Driven Jaynes–Cummings model with a Kerr term: third level of a sector

A doublet (σz = ±1, σ₊ = σ₋† = |↑⟩⟨↓|) couples to an untruncated oscillator a. In units of a's quantum,
H = a†a + 0.1σz + 0.05a†²a² + (aσ₊ + a†σ₋) + 0.25(σ₊ + σ₋).
Enclose the third-lowest eigenvalue E among the states that H connects to |0,↓⟩ (no quanta).

Bounds are rounded outwards (lower ones down, upper ones up). Gaps come from the printed numbers.

aσ₊ annihilates |0,↓⟩, and σ₊ and a†σ₋ alternately generate |0,↓⟩, |0,↑⟩, |1,↓⟩, |1,↑⟩, |2,↓⟩, …. In this chain d(n) = ⟨n|H|n⟩ and β(n) = ⟨n−1|H|n⟩², counting sites from 0.
|j,↓⟩: d(2j) = 0.05j² + 0.95j − 0.1, β(2j) = j.
|j,↑⟩: d(2j+1) = 0.05j² + 0.95j + 0.1, β(2j+1) = 0.0625.
Thus d = −0.1, 0.1, 0.9, 1.1, 2, 2.2, 3.2, 3.4, … and β = 0, 0.0625, 1, 0.0625, 2, 0.0625, 3, 0.0625, ….

For any weight q > 0, a link can lower the energy by at most qψ(n)² + (β/q)ψ(n−1)², by a completed square. So H ≥ diag R, with R(n) = d(n) − q(n) − β(n+1)/q(n+1) and q(0) = 0. For the tail, q(2j) = 0.8j and q(2j+1) = 0.625 give
R(2j) = 0.05j² + 0.95j − 0.1 − 0.8j − 0.1 = 0.05j² + 0.15j − 0.2,
R(2j+1) = 0.05j² + 0.95j + 0.1 − 0.625 − 1.25 = 0.05j² + 0.95j − 1.775.
Beyond site 7, R(n) ≥ R(8) = 1.2 ≥ x = 0.069, so there the pivots of H − x, eliminated inwards by p(n) = d(n) − x − β(n+1)/p(n+1), are at least q(n). From q(8) = 3.2, rounding down:
p(7): 3.331 − 4/3.2 → 2.081
p(6): 3.131 − 0.0625/2.081 → 3.1
p(5): 2.131 − 3/3.1 → 1.163
p(4): 1.931 − 0.0625/1.163 → 1.877
p(3): 1.031 − 2/1.877 → −0.035
p(2): 0.831 + 0.0625/0.035 → 2.616
p(1): 0.031 − 1/2.616 → −0.352
p(0): −0.169 + 0.0625/0.352 → 0.008
With two negative pivots, Sylvester's law of inertia allows at most two levels below x, so E ≥ 0.069.

Cutting the chain after site 7 can only raise each level (Ritz). At x = 0.072, rounding up:
p(7): 3.328 → 3.328
p(6): 3.128 − 0.0625/3.328 → 3.11
p(5): 2.128 − 3/3.11 → 1.164
p(4): 1.928 − 0.0625/1.164 → 1.875
p(3): 1.028 − 2/1.875 → −0.038
p(2): 0.828 + 0.0625/0.038 → 2.473
p(1): 0.028 − 1/2.473 → −0.376
p(0): −0.172 + 0.0625/0.376 → −0.005
Three are negative, so E < 0.072.

Likewise, with more digits and enough sites to converge, for levels 1 to 4:
level | uncoupled | lower | upper
1 | −0.1 | −0.6716 | −0.6715
2 | 0.1 | −0.0598 | −0.0597
3 | 0.9 | 0.0705 | 0.0706
4 | 1.1 | 0.8847 | 0.8848
Levels 2 and 3 stay at least 0.130 apart.

Levels 2 to 4 have the mean spacing D ≈ 0.472. Each row is a separate certificate, whose pivots keep more digits than the worked ones.
last site kept | lower (pivots) | upper (chain cut there) | gap/D | time
2 | −0.78 (tail) | 1.59 | 5.0 | 2 ms
3 | −0.01 | 1.04 | 2.2 | 3 ms
4 | 0.057 | 0.086 | 0.061 | 5 ms
6 | 0.07025 | 0.07067 | 8.9e-4 | 4 ms
7 | 0.070545 | 0.070591 | 9.7e-5 | 3 ms
9 | 0.070562766 | 0.070562810 | 9.3e-8 | 3 ms
(tail): set by the least R further out.

The uncertified eigenvector's largest weights are 49% on |1,↑⟩, 28% on |2,↓⟩ and 14% on |0,↓⟩, with ⟨a†a⟩ ≈ 1.08 and ⟨σz⟩ ≈ 0.130.